Chiral XY chain with a biquadratic coupling in the potential 0.3(1 − cos x) + 0.4(1 − cos 2x)

An infinite classical chain has planar spins at angles xᵢ, and H = Σ [W(xᵢ₊₁ − xᵢ) + V(xᵢ)], with W(d) = 1 − cos(d − a) + 0.5(1 − cos 2d) and V(x) = 0.3(1 − cos x) + 0.4(1 − cos 2x). Bound the least energy per site, E₀, over all configurations and mean twists, for a = 45°, 60°, 85°, 120°, 135° and 175°.

Bounds are rounded outwards (lower ones down, upper ones up) after allowing for numerical error, so even a round value can move by one in the last place. Gaps come from the printed bounds.

Give the link from x to y the energy W(y − x) + (V(x) + V(y))/2 + u(y) − u(x). For any bounded u the last two terms telescope, so the cheapest link bounds E₀ from below. The symmetry (x, y) → (−y, −x) allows an odd u, so take u = Σ bₘ sin mx, with m = 1 to n. A linear program chooses the bₘ, and interval arithmetic on a refined grid, with a bound on the curvature between its points, proves each minimum. By periodicity only |y − x − a| ≤ π matters.

For a = 45°, the trial state, from a search of periodic ones, has every x = 0°. It gives E₀ ≤ 0.29290, while states with mean steps of 51.4° and 60° lie 196% and 199% higher (such comparisons use unrounded energies, and omit rivals with periods over 7 sites, which can lie closer or slightly lower). With u = 0 a cheapest link runs from about −6° to 6°, and changes sin x by 0.21, which a chain cannot do on average. Percentages are relative to the upper bound.

n | bₘ | lower bound | gap
0 | – | 0.2146 | 27%
1 | 0.7 | 0.29288 | 0.0068%

For a = 60°, the trial state has every x = 0°. It gives E₀ ≤ 0.50001, while states with mean steps of 60° and 51.4° lie 81% and 83% higher. With u = 0 a cheapest link runs from about −8° to 8°, and changes sin x by 0.28.

n | bₘ | lower bound | gap
0 | – | 0.374 | 25%
1 | 0.88 | 0.49996 | 0.010%

For a = 85°, the trial state has every x = 0°. It gives E₀ ≤ 0.91285, while states with mean steps of 60° and 72° lie 10% and 13% higher. With u = 0 a cheapest link runs from about −11° to 11°, and changes sin x by 0.38.

n | bₘ | lower bound | gap
0 | – | 0.720 | 21%
1 | 0.515 | 0.8681 | 4.9%
2 | 0.34, 0.20 | 0.9000 | 1.4%
3 | −0.05, 0.19, 0.19 | 0.91103 | 0.20%
5 | not listed | 0.91279 | 0.0066%

For a = 120°, the trial state takes x = 0°, 180° and repeats 360° further on, a mean step of 180°. It gives E₀ ≤ 0.80001, while states with mean steps of 154.3° and 144° lie 3.8% and 5.6% higher. With u = 0 a cheapest link runs from about 7° to 170°, and changes sin x by 0.052. A step is skipped if the linear program's unrounded optimum gains under 0.1% on the step before.

n | bₘ | lower bound | gap
0 | – | 0.670 | 16%
1 | – | gains under 0.1% | –
2 | 0.0114, −0.4051 | 0.79926 | 0.094%

For a = 135°, the trial state takes x = 0°, 180° and repeats 360° further on, a mean step of 180°. It gives E₀ ≤ 0.59290, while states with mean steps of 154.3° and 144° lie 19% and 26% higher. With u = 0 a cheapest link runs from about 5° to 172°, and changes sin x by 0.052.

n | bₘ | lower bound | gap
0 | – | 0.5124 | 14%
1 | – | gains under 0.1% | –
2 | 0, −0.35 | 0.59288 | 0.0034%

For a = 175°, the trial state takes x = 0°, 180° and repeats 360° further on, a mean step of 180°. It gives E₀ ≤ 0.30381, while states with mean steps of 154.3° and 144° lie 79% and 111% higher. With u = 0 a cheapest link runs from about 1° to 179°.

n | bₘ | lower bound | gap
0 | – | 0.30268 | 0.37%
1 | – | gains under 0.1% | –
2 | 0, −0.04 | 0.30379 | 0.0066%

The lower bounds took 3 s.